⁷⁴Rb in the p3/2–f5/2–p1/2 shell model with a Gaussian force

⁷⁴Rb is modelled as nine protons and nine neutrons outside an inert ⁵⁶Ni core, in the finite basis of the orbits 1p3/2, 0f5/2 and 1p1/2 at ε = 0, 0.8 and 1.1 MeV. They interact only through the force v exp(−r₁₂²/(0.8 b)²), for oscillator orbitals of length b, with v = −40, −40, 8 and 8 MeV in triplet-even, singlet-even, triplet-odd and singlet-odd states. Bound the ground-state energy E, the lowest of 6,116 levels.

Bounds are rounded outwards (lower ones down, upper ones up). Gaps come from the printed numbers, and each set of other percentages is rounded to sum to 100%, counting any unlisted rest.

Diagonal elements of the interaction V, in MeV:
p3/2–p3/2, J = 0…3: −1.52, −0.89, −0.36, −1.38
p3/2–f5/2, J = 1…4: −1.70, −0.78, −0.51, −0.74 (T = 0) and 0.20, −0.05, 0.01, −0.56 (T = 1)
p3/2–p1/2, J = 1, 2: −1.62, −1.38 (T = 0) and 0.15, −0.87 (T = 1)
f5/2–f5/2, J = 0…5: −1.25, −0.84, −0.37, −0.61, −0.13, −1.34
f5/2–p1/2, J = 2, 3: −0.42, −1.11 (T = 0) and −0.49, 0.06 (T = 1)
p1/2–p1/2, J = 0, 1: −0.69, −1.08
Between J = 0 pairs in p3/2, f5/2, p1/2, V ≈ [−1.52, −0.61, −1.18; −0.61, −1.25, −0.39; −1.18, −0.39, −0.69].

Average over all determinants of protons (p3/2)⁴ (f5/2)⁵, neutrons (p3/2)⁴ (f5/2)⁵. Pair counts times means of the unrounded V, isospin 0 then 1, are 10·(−1.2351) + 18·(−0.5552) for p3/2–p3/2, 20·(−0.8025) + 60·(−0.1909) for p3/2–f5/2 and (175/12)·(−1.0247) + (365/12)·(−0.2857) for f5/2–f5/2. With Σε = 8, this centroid gives E ≤ −65.48.

H is the sum over 153 pairs of V + (ε₁ + ε₂)/17, whose lowest eigenvalues, with their (J, T), are at least −2.659 (0, 1), −2.444 (1, 0), −2.158 (1, 0), −1.572 (3, 0), −1.568 (2, 0), −1.543 (2, 1), −1.392 (3, 0) and −1.248 (5, 0). So E ≥ 153·(−2.659) ≥ −406.83. By Yang's bound one pair state holds at most 18·8/(2·24) = 3 pairs, so filling the multiplets gives E ≥ 9·(−2.659) + 9·(−2.444) + 9·(−2.158) + 21·(−1.572) + 15·(−1.568) + 45·(−1.543) + 21·(−1.392) + 24·(−1.248) ≥ −250.50.

Minimizing ⟨H⟩ over two-body density matrices that obey necessary conditions gives a lower bound. Coupled to good angular momentum, the matrix has 63 entries. D, Q and G require ⟨O†O⟩ ≥ 0 for O = aa, a†a† and a†a, and T1 and T2 require ⟨O†O + OO†⟩ ≥ 0 for a†a†a† and a†a†a, in blocks labelled by the rank and isospin of O. Where a row's optimum clearly violates a block not yet imposed, one is named.
conditions | blocks, largest size | E ≥ | gap | violated eigenvalue | time
D | 10, 5 | −406.68 | 2760% | G(1, 0): −20 | 20 ms
DQ | 20, 5 | −94.83 | 146% | G(1, 0): −1.1 | 40 ms
DG | 22, 8 | −81.49 | 34% | Q(2, 0): −0.20 | 60 ms
DQG | 32, 8 | −80.03 | 22% | T2(3/2, 1/2): −0.076 | 70 ms
+T1 | 45, 22 | −80.03 | 22% | T2(3/2, 1/2): −0.076 | 0.2 s
+T2 | 60, 66 | −79.02 | 13% | – | 1 s
From above, Hartree–Fock (0.1 s) gives −76.60 and diagonalization (6,116 states, 1 s) gives −77.41. So −79.02 ≤ E ≤ −77.41 MeV, with the lower bound from the +T2 row, whose own certificate isn't printed. Gaps to that upper bound are shares of 11.93 MeV, the trial state's gain below the centroid.

In the trial state, the DQG certificate's squares make up its gap of 2.62 MeV (G 86%, Q 14%). Of its 12 G blocks, these matter most. Listed, from unrounded values, are the lowest eigenvalue at the DQ optimum, the MeV lost if the block is dropped, its squares' value in the trial state, and the main transitions in its leading square.
block | eigenvalue | loss | value | transitions
(0, 1) | 0.53 | 4.6 | 1.17 | 40% f5/2→f5/2, 34% p3/2→p3/2, 26% p1/2→p1/2
(1, 0) | −1.12 | 1.7 | 0.06 | 67% p3/2→p3/2, 14% f5/2→p3/2, 9% p1/2→p3/2
(3, 0) | −1.12 | 1.1 | 0.15 | 60% f5/2→f5/2, 27% f5/2→p1/2, 8% f5/2→p3/2
(1, 1) | −0.19 | 0.81 | 0.60 | 34% f5/2→p3/2, 25% f5/2→f5/2, 18% p1/2→p1/2
(2, 0) | −1.08 | 0.20 | 0.16 | 56% f5/2→p3/2, 25% f5/2→p1/2, 10% p1/2→f5/2
(4, 0) | −0.94 | 0.015 | 0.06 | 89% f5/2→p3/2, 11% p3/2→f5/2
(5, 0) | −1.12 | 0.012 | 0.04 | 100% f5/2→f5/2

The orbits' occupations (uncertified), and the number of pairs in the fullest J = 0 isotriplet, with I the total spin:
optimum | p3/2 | f5/2 | p1/2 | pairs | ⟨I²⟩
DQ | 6.40 | 8.64 | 2.96 | 16.47 | −144.7
DQG | 7.61 | 6.79 | 3.60 | 3.69 | 0.04
+T1 | 7.61 | 6.79 | 3.60 | 3.69 | 0.04
+T2 | 7.77 | 6.53 | 3.70 | 3.29 | 0.2
Hartree–Fock | 7.97 | 6.14 | 3.88 | 2.98 | 22.3
diagonalization | 7.91 | 6.22 | 3.87 | 3.11 | 0.0

Neighbouring nuclei, with the same H, have these two lower bounds and upper bound:
nucleus | DQG | +T2, proton number fixed exactly | E ≤
⁷²Rb | −68.00 | −65.85 | −64.62
⁷³Rb | −74.10 | −72.53 | −71.55
⁷⁴Rb | −80.03 | −78.93 | −77.41
⁷⁵Rb | −85.42 | −84.54 | −83.71
⁷⁶Rb | −90.60 | −89.39 | −88.87
For ⁷⁴Rb itself, fixing the proton number sharpens the result to E ≥ −78.93 MeV. Removing a neutron from ⁷⁴Rb changes E by 4.88 to 7.38 MeV. E(⁷³Rb) + E(⁷⁵Rb) − 2E(⁷⁴Rb) is between −2.25 and 2.60, which leaves its sign open.